The magnetization curve of the spin-(½, 1) Heisenberg ladder with staggered dimerization

Each cell n ∈ ℤ has spins aₙ and bₙ of lengths ½ and 1 (ħ = 1), and

H = H₀ − h Sᶻ_total, with H₀ = Σₙ [bₙ·aₙ₊₁ + 0.5 aₙ·bₙ₊₁ + 2 aₙ·bₙ].

Bound M, the ground state's Sᶻ per cell, for h ≥ 0.

Bounds on energies, M and h are rounded outwards (lower ones down, upper ones up). Widths come from the printed bounds.

Let e(h) be the ground-state energy per cell. At h = 2.5, the translates of

K = 0.25 b₁·a₂ + 0.75 b₂·a₃ + 0.5 a₁·b₂ + 0.25 a₁·b₁ + 1.75 a₂·b₂ − 0.5 aᶻ₁ − 1.5 aᶻ₂ − 0.5 aᶻ₃ − 0.25 bᶻ₁ − 2.25 bᶻ₂

add up to H. The lowest sectors of K begin at −3.393 for total Sᶻ = −½ (18 states), −3.7754 for ½ (18), −3.709 for 3/2 (12) and −3.391 for 5/2 (5). So e(2.5) ≥ −3.776.

Below, L ≤ e comes in the same way from clusters of up to nine spins, with optimized weights. These are separate certificates, which are not printed, and L(2.5) = −3.726 improves on the bound from K. A matrix-product state with ⟨H₀⟩ ≤ ε and magnetization m (both rounded safely) gives e ≤ U = ε − hm, rounded up. Reversing all spins shows that M ≥ 0 for h > 0. A ground state at h is a trial state at h′, so (h′ − h)M ≤ U(h) − L(h′), and the best h′ on each side gives the last column. A cluster certificate proves M = 1.5 for h > 5.251.

h | ε | m | U | L | proved M
0 | −2.4709 | 0.5 | −2.4709 | −2.484 | within ±0.51
0.5 | −2.4709 | 0.5 | −2.7209 | −2.7244 | 0.473 to 0.503
1 | −2.4709 | 0.5 | −2.9709 | −2.9739 | 0.493 to 0.504
1.5 | −2.4709 | 0.5 | −3.2209 | −3.2245 | 0.4965 to 0.5051
2 | −2.4709 | 0.5 | −3.4709 | −3.4748 | 0.497 to 0.511
2.5 | −2.4709 | 0.5 | −3.7209 | −3.726 | 0.498 to 0.525
3 | −2.4709 | 0.5 | −3.9709 | −3.983 | 0.49 to 0.68
3.5 | −1.6664 | 0.7487 | −4.2868 | −4.31 | 0.60 to 0.89
4 | −1.0314 | 0.9182 | −4.7042 | −4.729 | 0.78 to 1.05
4.5 | −0.3451 | 1.0797 | −5.2037 | −5.229 | 0.94 to 1.21
5 | 0.5555 | 1.2687 | −5.788 | −5.804 | 1.11 to 1.43
5.5 | 1.75 | 1.5 | −6.5 | −6.5 | 1.5

The trial energy −2.4709 − 0.5h exceeds L(0.5) by at most 0.0035 and L(3) by at most 0.0121, so 0.5 − 0.0035/(h − 0.5) ≤ M ≤ 0.5 + 0.0121/(3 − h) in between. For 0.75 ≤ h ≤ 2.25, this keeps M within 0.486 to 0.517, where 1/2 is 1/3 of saturation. The trial state at h = 0 has, averaged over n, ⟨aᶻₙ⟩ = −0.298, ⟨bᶻₙ⟩ = 0.798, ⟨bₙ·aₙ₊₁⟩ = −0.509, ⟨aₙ·bₙ₊₁⟩ = −0.412 and ⟨aₙ·bₙ⟩ = −0.878.

At h = 1.5, the rows 0.5 and 2.5 give (−2.7244 + 3.2209)/1 ≤ M ≤ (−3.2209 + 3.726)/1. That interval depends on the cluster (a run of sites in the order a₁, b₁, a₂, …) as follows.

best of up to three clusters of each length, by the sum of both L | L(0.5) | L(2.5) | M(1.5) | width, as a part of saturation | time
a₁…b₂ | −2.895 | −3.895 | 0.32 to 0.68 | 24% | 0.07 s
b₁…b₃ | −2.748 | −3.817 | 0.47 to 0.60 | 8.7% | 0.1 s
a₁…b₃ | −2.747 | −3.752 | 0.473 to 0.532 | 3.9% | 0.2 s
a₁…a₄ | −2.737 | −3.733 | 0.483 to 0.513 | 2.0% | 0.9 s
a₁…b₄ | −2.7296 | −3.732 | 0.491 to 0.512 | 1.4% | 2 s
first table (up to 9 spins) | −2.7244 | −3.726 | 0.4965 to 0.5051 | 0.57% | 3 s

The rounded table can't prove an exactly flat plateau, but it limits how wide one can be. A state of magnetization M has ⟨H₀⟩ ≥ L + hM for every row of the first table. To be a ground state it must lie at or below every trial energy, which is possible only between the fields listed here for chosen values of M.

M | ⟨H₀⟩ ≥ | lowest h | highest h
0 | −2.484 | 0 | (−2.4709 + 2.484)/0.5 ≤ 0.03
1/2 | −2.4739 | 0 | (−1.6664 + 2.4739)/(0.7487 − 0.5) ≤ 3.25
1 | −0.729 | (−0.729 + 1.6664)/(1 − 0.7487) ≥ 3.73 | (0.5555 + 0.729)/(1.2687 − 1) ≤ 4.79